Completing the square for a quadratic-plus-quartic potential in two dimensions

(a) A particle in two dimensions has H = −∇² + V with V = 2r⁴ − r²/4 (ħ²/2m = 1). E₀ is its lowest energy with angular momentum ℓ = 2. Bound E₀ from below by factorizing H, and from above by a trial state.
(b) As in (a), with ℓ = 3.

Bounds are rounded outwards (lower ones down, upper ones up). Gaps, and the percentages by which bounds miss, come from the rounded numbers as printed.

(a) Writing ψ = r²e^(2iθ)f(r) makes f a radial function in 6 dimensions, with ∇²f = f″ + 5f′/r and weight r⁵.

For real W(r), integrating ‖f′ + Wf‖² by parts gives H = A†A + U, with A = d/dr + W and U = V + div W − W², where div W = W′ + 5W/r (it is enough to treat f that vanish near r = 0). As A†A ≥ 0, E₀ ≥ inf U, and a number lies under U if the difference can be written with no negative term.

With W = ar, U = 2r⁴ − (a² + 1/4)r² + 6a, and inf U is largest near a = 2.25. For W = 7r/3,
  div W = 14 and W² = 49r²/9
  U = 2r⁴ − 205r²/36 + 14
  U − 159/16 = 2r⁴ − 205r²/36 + 65/16 = 2(r² − 205/144)² + 95/10368 ≥ 0
so E₀ ≥ 159/16 > 9.937.

With W = br² + a, U = (2 − b²)r⁴ − (2ab + 1/4)r² + 7br − a² + 5a/r, and inf U is largest near a = 0.905 and b = 1.39. For W = 11r²/8 + 15/16,
  div W = 77r/8 + 75/(16r) and W² = 121r⁴/64 + 165r²/64 + 225/256
  U = 7r⁴/64 − 181r²/64 + 77r/8 − 225/256 + 75/(16r)
  r(U − 267/25) = 7r⁵/64 − 181r³/64 + 77r²/8 − 73977r/6400 + 75/16 = (r − 1)²[(r − 2)²(7r/64 + 13/21) + (25/672)(r − 31/5)²] + (1/2)(r − 5/4)² + 23r/6400 ≥ 0
so E₀ ≥ 267/25 = 10.68.

Upper bound. The mean energy of any trial state is at least E₀. The state f = e^(−ar²/2) has ⟨rⁿ⁺²⟩/⟨rⁿ⟩ = (n + 6)/(2a), and kinetic energy 3a. So ⟨H⟩ = 3a + 24/a² − 3/(4a), which has a minimum near a = 2.49, and a = 5/2 gives E₀ ≤ 15/2 + 96/25 − 3/10 = 276/25 = 11.04.

A more flexible state does better. Take f = (1 + r²)φ with φ = e^(−5r²/3), so that f′/φ = −10r³/3 − 4r/3. Averaging over the normalized φ², ⟨rⁿ⁺²⟩/⟨rⁿ⟩ = 3(n + 6)/20, so ⟨r²⟩ = 9/10, ⟨r⁴⟩ = 27/25, ⟨r⁶⟩ = 81/50 and ⟨r⁸⟩ = 729/250. Then
  norm = ⟨r⁴ + 2r² + 1⟩ = 27/25 + 9/5 + 1 = 97/25
  kinetic = ⟨100r⁶/9 + 80r⁴/9 + 16r²/9⟩ = 18 + 48/5 + 8/5 = 146/5
  potential = ⟨2r⁸ + 15r⁶/4 + 3r⁴/2 − r²/4⟩ = 729/125 + 243/40 + 81/50 − 9/40 = 6651/500
and E₀ ≤ (146/5 + 6651/500)/(97/25) = 21251/1940 < 10.955.

So 10.680 ≤ E₀ ≤ 10.955, a gap of 2.5% of the height above the bottom of the well (11.0). Numerically (uncertified) E₀ ≈ 10.9436. On the same scale the lower bounds 9.937 and 10.680 miss it by 9.2% and 2.4%, and the upper bounds 11.040 and 10.955 by 0.88% and 0.10%. In the numerical state, and for the last W, ⟨A†A⟩ makes up 5% of E₀ − 267/25 and ⟨U − 267/25⟩ the other 95%.

(b) Writing ψ = r³e^(3iθ)f(r) makes f a radial function in 8 dimensions, with ∇²f = f″ + 7f′/r and weight r⁷.

For real W(r), integrating ‖f′ + Wf‖² by parts gives H = A†A + U, with A = d/dr + W and U = V + div W − W², where div W = W′ + 7W/r (it is enough to treat f that vanish near r = 0).

With W = ar, U = 2r⁴ − (a² + 1/4)r² + 8a, and inf U is largest near a = 2.49. For W = 5r/2,
  div W = 20 and W² = 25r²/4
  U = 2r⁴ − 13r²/2 + 20
  U − 471/32 = 2r⁴ − 13r²/2 + 169/32 = 2(r² − 13/8)² ≥ 0
so E₀ ≥ 471/32 > 14.718.

With W = br² + a, U = (2 − b²)r⁴ − (2ab + 1/4)r² + 9br − a² + 7a/r, and inf U is largest near a = 1.06 and b = 1.39. For W = 69r²/50 + 27/25,
  div W = 621r/50 + 189/(25r) and W² = 4761r⁴/2500 + 1863r²/625 + 729/625
  U = 239r⁴/2500 − 8077r²/2500 + 621r/50 − 729/625 + 189/(25r)
  r(U − 467/30) = 239r⁵/2500 − 8077r³/2500 + 621r²/50 − 62749r/3750 + 189/25 = (r − 7/6)²[(r − 5/2)²(239r/2500 + 2629/3750) + 337r/5000 + 11281/10800] + (1/16)(r − 5/3)² + 331r/129600 + 281/388800 ≥ 0
so E₀ ≥ 467/30 > 15.566.

Upper bound. The state f = e^(−ar²/2) has ⟨rⁿ⁺²⟩/⟨rⁿ⟩ = (n + 8)/(2a), and kinetic energy 4a. So ⟨H⟩ = 4a + 40/a² − 1/a, which has a minimum near a = 2.68, and a = 8/3 gives E₀ ≤ 32/3 + 45/8 − 3/8 = 191/12 < 15.917.

A more flexible state does better. Take f = (1 + 3r²/2)φ with φ = e^(−7r²/4), so that f′/φ = −21r³/4 − r/2. Averaging over the normalized φ², ⟨rⁿ⁺²⟩/⟨rⁿ⟩ = (n + 8)/7, so ⟨r²⟩ = 8/7, ⟨r⁴⟩ = 80/49, ⟨r⁶⟩ = 960/343 and ⟨r⁸⟩ = 1920/343. Then
  norm = ⟨9r⁴/4 + 3r² + 1⟩ = 180/49 + 24/7 + 1 = 397/49
  kinetic = ⟨441r⁶/16 + 21r⁴/4 + r²/4⟩ = 540/7 + 60/7 + 2/7 = 86
  potential = ⟨9r⁸/2 + 87r⁶/16 + 5r⁴/4 − r²/4⟩ = 8640/343 + 5220/343 + 100/49 − 2/7 = 2066/49
and E₀ ≤ (86 + 2066/49)/(397/49) = 6280/397 < 15.819.

So 15.566 ≤ E₀ ≤ 15.819, a gap of 1.6% of the height above the bottom of the well (15.8). Numerically (uncertified) E₀ ≈ 15.8054. On the same scale the lower bounds 14.718 and 15.566 miss it by 6.9% and 1.5%, and the upper bounds 15.917 and 15.819 by 0.71% and 0.086%. In the numerical state, and for the last W, ⟨A†A⟩ makes up 4% of E₀ − 467/30 and ⟨U − 467/30⟩ the other 96%.